Keeping one direction of a positive remainder for a cosine potential between two walls

(a) A particle on 0 < θ < π, with ψ = 0 at both ends, has H = −d²/dθ² + V with V = 2 cos θ − cos 2θ (ħ²/2m = 1). E₀ is its lowest energy. Compare V with a solvable potential, then improve that bound by the Cauchy–Schwarz inequality.
(b) As in (a), with V = 2 cos θ − 2 cos 2θ.

Bounds are rounded outwards (lower ones down, upper ones up). Percentages come from the rounded numbers as printed.

(a) Writing ψ = f(θ) sin θ turns H into −∇² + V on f, where ∇²f = f″ + 2f′ cot θ, with weight sin²θ, and V gains the constant 1. With c = cos θ ∈ [−1, 1] and the constant 1 included, V = −2c² + 2c + 2.

Without V, H₀ has the levels n(n + 2), with φ = 1 at energy e₀ = 0 and a gap Δ = 3 above it. The remainder P = V + 2 is nonnegative,
  V + 2 = −2c² + 2c + 4 = (c + 1)(4 − 2c) ≥ 0
and dropping it gives E₀ ≥ −2.

Keep instead P ≥ |Pφ⟩⟨Pφ|/⟨P⟩ and H₀ ≥ e₀ + Δ(1 − |φ⟩⟨φ|). Their sum exceeds e₀ by at least the lower eigenvalue δ of a 2 × 2 matrix on the span of φ and Pφ, with trace Δ + ⟨P²⟩/⟨P⟩ and determinant Δ⟨P⟩. Averaging over the normalized measure, ⟨cⁿ⁺²⟩/⟨cⁿ⟩ = (n + 1)/(n + 4) and odd moments vanish, so ⟨c²⟩ = 1/4 and ⟨c⁴⟩ = 1/8. Then
  ⟨P⟩ = ⟨−2c² + 2c + 4⟩ = −1/2 + 4 = 7/2
  ⟨P²⟩ = ⟨4c⁴ − 8c³ − 12c² + 16c + 16⟩ = 1/2 − 3 + 16 = 27/2
  trace = 3 + (27/2)/(7/2) = 48/7 and determinant = 21/2
so E₀ ≥ −2 + δ = −2 + 24/7 − √((24/7)² − 21/2) = 10/7 − √246/14 > 0.30. From above, φ itself gives E₀ ≤ −2 + 7/2 = 3/2 = 1.5.

Take f = 1 − c + c², so that f′ = (1 − 2c) sin θ. With ⟨c⁶⟩ = 5/64 as well,
  norm = ⟨c⁴ − 2c³ + 3c² − 2c + 1⟩ = 1/8 + 3/4 + 1 = 15/8
  kinetic = ⟨−4c⁴ + 4c³ + 3c² − 4c + 1⟩ = −1/2 + 3/4 + 1 = 5/4
  potential = ⟨−2c⁶ + 6c⁵ − 8c⁴ + 6c³ − 2c + 2⟩ = −5/32 − 1 + 2 = 27/32
and E₀ ≤ (5/4 + 27/32)/(15/8) = 67/60 < 1.12.

So 0.30 ≤ E₀ ≤ 1.12, a gap of 20% of the zero-point energy (4.06). Numerically (uncertified) E₀ ≈ 1.061. On the same scale the lower bounds −2.00 and 0.30 miss it by 75% and 19%, and the upper bounds 1.50 and 1.12 by 11% and 1.5%. The projection recovers 75% of what dropping P lost. Temple's inequality can't use this φ and this gap, because ⟨P⟩ ≥ Δ.

(b) With c = cos θ ∈ [−1, 1] and the constant 1 included, V = −4c² + 2c + 3.

Without V, H₀ has the levels n(n + 2), with φ = 1 at energy e₀ = 0 and a gap Δ = 3 above it. The remainder P = V + 3 is nonnegative,
  V + 3 = −4c² + 2c + 6 = (c + 1)(6 − 4c) ≥ 0
and dropping it gives E₀ ≥ −3.

Averaging over the normalized measure, ⟨cⁿ⁺²⟩/⟨cⁿ⟩ = (n + 1)/(n + 4) and odd moments vanish, so ⟨c²⟩ = 1/4 and ⟨c⁴⟩ = 1/8. Then
  ⟨P⟩ = ⟨−4c² + 2c + 6⟩ = −1 + 6 = 5
  ⟨P²⟩ = ⟨16c⁴ − 16c³ − 44c² + 24c + 36⟩ = 2 − 11 + 36 = 27
  trace = 3 + 27/5 = 42/5 and determinant = 15
so E₀ ≥ −3 + δ = −3 + 21/5 − √((21/5)² − 15) = 6/5 − √66/5 > −0.425. From above, φ itself gives E₀ ≤ −3 + 5 = 2.

Take f = 1 − c + c², so that f′ = (1 − 2c) sin θ. With ⟨c⁶⟩ = 5/64 as well,
  norm = ⟨c⁴ − 2c³ + 3c² − 2c + 1⟩ = 1/8 + 3/4 + 1 = 15/8
  kinetic = ⟨−4c⁴ + 4c³ + 3c² − 4c + 1⟩ = −1/2 + 3/4 + 1 = 5/4
  potential = ⟨−4c⁶ + 10c⁵ − 13c⁴ + 8c³ + c² − 4c + 3⟩ = −5/16 − 13/8 + 1/4 + 3 = 21/16
and E₀ ≤ (5/4 + 21/16)/(15/8) = 41/30 < 1.367.

So −0.425 ≤ E₀ ≤ 1.367, a gap of 34% of the zero-point energy (5.33). Numerically (uncertified) E₀ ≈ 1.3342. On the same scale the lower bounds −3.000 and −0.425 miss it by 81% and 33%, and the upper bounds 2.000 and 1.367 by 12% and 0.62%. The projection recovers 59% of what dropping P lost. Temple's inequality can't use this φ and this gap, because ⟨P⟩ ≥ Δ.